A ferromagnet with one antiferromagnetic bond on a graph of eight sites and twelve bonds

For spins ½, Dᵢⱼ = 1/4 − Sᵢ·Sⱼ projects a pair on its singlet. Up to which K is the polarized state, of energy 0, a ground state?
  (a) H = 3D₁₂ + 2D₁₃ + 2D₁₄ + 3D₂₅ + D₃₄ + 2D₃₆ + 2D₄₆ + 2D₅₈ + 2D₆₇ + 2D₆₈ + D₇₈ − K·D₅₇
  (b) H = 3D₁₂ + D₁₃ + D₁₄ + 3D₂₅ + D₃₄ + D₄₆ + D₅₇ + D₅₈ + D₆₇ + D₆₈ + D₇₈ − K·D₃₆
  (c) H = 2D₁₂ + D₁₄ + 4D₂₅ + D₃₄ + D₃₆ + 2D₄₆ + D₅₇ + D₅₈ + 4D₆₇ + 4D₆₈ + 2D₇₈ − K·D₁₃
  (d) H = 4D₁₂ + 2D₁₃ + 2D₁₄ + 4D₂₅ + D₃₆ + D₄₆ + 2D₅₇ + 2D₅₈ + D₆₇ + D₆₈ + 4D₇₈ − K·D₃₄

Bounds are rounded outwards (lower ones down, upper ones up).

(a) By the octopus inequality of Caputo, Liggett and Richthammer, a star of positive couplings obeys Σᵢ JᵢDₖᵢ ≥ Σ JᵢJⱼDᵢⱼ/ΣJ, summed over the pairs of its ends, just as a star of conductances equals a mesh. Remove sites 2, 1, 3, 4, 6 and 8 in turn:
  3D₁₂ + 3D₂₅ ≥ (3/2)D₁₅
  2D₁₃ + 2D₁₄ + (3/2)D₁₅ ≥ (8/11)D₃₄ + (6/11)D₃₅ + (6/11)D₄₅, making (19/11)D₃₄
  (19/11)D₃₄ + (6/11)D₃₅ + 2D₃₆ ≥ (114/517)D₄₅ + (38/47)D₄₆ + (12/47)D₅₆, making (36/47)D₄₅ and (132/47)D₄₆
  (36/47)D₄₅ + (132/47)D₄₆ ≥ (198/329)D₅₆, making (6/7)D₅₆
  (6/7)D₅₆ + 2D₆₇ + 2D₆₈ ≥ (6/17)D₅₇ + (6/17)D₅₈ + (14/17)D₇₈, making (40/17)D₅₈ and (31/17)D₇₈
  (40/17)D₅₈ + (31/17)D₇₈ ≥ (1240/1207)D₅₇, making (98/71)D₅₇
So H ≥ (98/71 − K)D₅₇, whatever the number of flipped spins.

One flipped spin with amplitudes cᵢ has 2⟨ψ|Dᵢⱼ|ψ⟩ = (cᵢ − cⱼ)². Take the network's voltages, in reverse order: c₅ = 71, c₇ = 0,
  c₈ = (40c₅ + 31c₇)/71 = 40
  c₆ = (7c₇ + 7c₈ + 3c₅)/17 = 29
  c₄ = (11c₆ + 3c₅)/14 = 38
  c₃ = (19c₄ + 22c₆ + 6c₅)/47 = 38
  c₁ = (4c₃ + 4c₄ + 3c₅)/11 = 47
  c₂ = (c₁ + c₅)/2 = 59
Then 2⟨ψ|H|ψ⟩ = 3·12² + 2·9² + 2·9² + 3·12² + 2·9² + 2·9² + 2·31² + 2·29² + 2·11² + 40² − 71²K = 6958 − 5041K. The threshold is exactly K = 98/71 ≈ 1.3803.

Subtracting the mean of c leaves this unchanged, and makes the squared norm 16060 − 322²/8 = 6199/2. At K = 2, then, the ground-state energy is at least 98/71 − 2 = −44/71 ≥ −0.6198 and at most (6958 − 10082)/(2·(6199/2)) = −3124/6199 ≤ −0.5039. Numerically (uncertified) it is −0.521.

(b) Remove sites 2, 1, 4, 7, 8 and 5 in turn:
  3D₁₂ + 3D₂₅ ≥ (3/2)D₁₅
  D₁₃ + D₁₄ + (3/2)D₁₅ ≥ (2/7)D₃₄ + (3/7)D₃₅ + (3/7)D₄₅, making (9/7)D₃₄
  (9/7)D₃₄ + (3/7)D₄₅ + D₄₆ ≥ (27/133)D₃₅ + (9/19)D₃₆ + (3/19)D₅₆, making (12/19)D₃₅
  D₅₇ + D₆₇ + D₇₈ ≥ (1/3)D₅₆ + (1/3)D₅₈ + (1/3)D₆₈, making (28/57)D₅₆, (4/3)D₅₈ and (4/3)D₆₈
  (4/3)D₅₈ + (4/3)D₆₈ ≥ (2/3)D₅₆, making (22/19)D₅₆
  (12/19)D₃₅ + (22/19)D₅₆ ≥ (132/323)D₃₆, making (15/17)D₃₆
So H ≥ (15/17 − K)D₃₆.

The voltages are c₃ = 17, c₆ = 0,
  c₅ = (6c₃ + 11c₆)/17 = 6
  c₈ = (c₅ + c₆)/2 = 3
  c₇ = (c₅ + c₆ + c₈)/3 = 3
  c₄ = (9c₃ + 7c₆ + 3c₅)/19 = 9
  c₁ = (2c₃ + 2c₄ + 3c₅)/7 = 10
  c₂ = (c₁ + c₅)/2 = 8
Then 2⟨ψ|H|ψ⟩ = 3·2² + 7² + 1² + 3·2² + 8² + 9² + 3² + 3² + 3² + 3² − 17²K = 255 − 289K. The threshold is exactly K = 15/17 ≈ 0.8824.

The squared norm becomes 588 − 56²/8 = 196. At K = 1, then, the ground-state energy is at least 15/17 − 1 = −2/17 ≥ −0.1177 and at most (255 − 289)/(2·196) = −17/196 ≤ −0.0867. Numerically it is −0.089.

(c) Remove sites 2, 4, 5, 7, 8 and 6 in turn:
  2D₁₂ + 4D₂₅ ≥ (4/3)D₁₅
  D₁₄ + D₃₄ + 2D₄₆ ≥ (1/4)D₁₃ + (1/2)D₁₆ + (1/2)D₃₆, making (3/2)D₃₆
  (4/3)D₁₅ + D₅₇ + D₅₈ ≥ (2/5)D₁₇ + (2/5)D₁₈ + (3/10)D₇₈, making (23/10)D₇₈
  (2/5)D₁₇ + 4D₆₇ + (23/10)D₇₈ ≥ (16/67)D₁₆ + (46/335)D₁₈ + (92/67)D₆₈, making (99/134)D₁₆, (36/67)D₁₈ and (360/67)D₆₈
  (36/67)D₁₈ + (360/67)D₆₈ ≥ (360/737)D₁₆, making (27/22)D₁₆
  (27/22)D₁₆ + (3/2)D₃₆ ≥ (27/40)D₁₃, making (37/40)D₁₃
So H ≥ (37/40 − K)D₁₃.

The voltages are c₁ = 40, c₃ = 0,
  c₆ = (11c₃ + 9c₁)/20 = 18
  c₈ = (10c₆ + c₁)/11 = 20
  c₇ = (40c₆ + 23c₈ + 4c₁)/67 = 20
  c₅ = (3c₇ + 3c₈ + 4c₁)/10 = 28
  c₄ = (c₁ + c₃ + 2c₆)/4 = 19
  c₂ = (c₁ + 2c₅)/3 = 32
Then 2⟨ψ|H|ψ⟩ = 2·8² + 21² + 4·4² + 19² + 18² + 2·1² + 8² + 8² + 4·2² + 4·2² − 40²K = 1480 − 1600K. The threshold is exactly K = 37/40 = 0.925.

The squared norm becomes 4893 − 177²/8 = 7815/8. At K = 1, then, the ground-state energy is at least 37/40 − 1 = −0.075 and at most (1480 − 1600)/(2·(7815/8)) = −32/521 ≤ −0.0614. Numerically it is −0.062.

(d) Remove sites 2, 1, 7, 8, 5 and 6 in turn:
  4D₁₂ + 4D₂₅ ≥ 2D₁₅
  2D₁₃ + 2D₁₄ + 2D₁₅ ≥ (2/3)D₃₄ + (2/3)D₃₅ + (2/3)D₄₅
  2D₅₇ + D₆₇ + 4D₇₈ ≥ (2/7)D₅₆ + (8/7)D₅₈ + (4/7)D₆₈, making (22/7)D₅₈ and (11/7)D₆₈
  (22/7)D₅₈ + (11/7)D₆₈ ≥ (22/21)D₅₆, making (4/3)D₅₆
  (2/3)D₃₅ + (2/3)D₄₅ + (4/3)D₅₆ ≥ (1/6)D₃₄ + (1/3)D₃₆ + (1/3)D₄₆, making (5/6)D₃₄, (4/3)D₃₆ and (4/3)D₄₆
  (4/3)D₃₆ + (4/3)D₄₆ ≥ (2/3)D₃₄, making (3/2)D₃₄
So H ≥ (3/2 − K)D₃₄.

The voltages are c₃ = 2, c₄ = 0,
  c₆ = (c₃ + c₄)/2 = 1
  c₅ = (c₃ + c₄ + 2c₆)/4 = 1
  c₈ = (2c₅ + c₆)/3 = 1
  c₇ = (2c₅ + c₆ + 4c₈)/7 = 1
  c₁ = (c₃ + c₄ + c₅)/3 = 1
  c₂ = (c₁ + c₅)/2 = 1
Then 2⟨ψ|H|ψ⟩ = 2·1² + 2·1² + 1² + 1² − 2²K = 6 − 4K. The threshold is exactly K = 3/2 = 1.5.

The squared norm becomes 10 − 8²/8 = 2. At K = 2, then, the ground-state energy is at least 3/2 − 2 = −1/2 = −0.5 and at most (6 − 8)/(2·2) = −1/2 = −0.5. Numerically it is −0.500.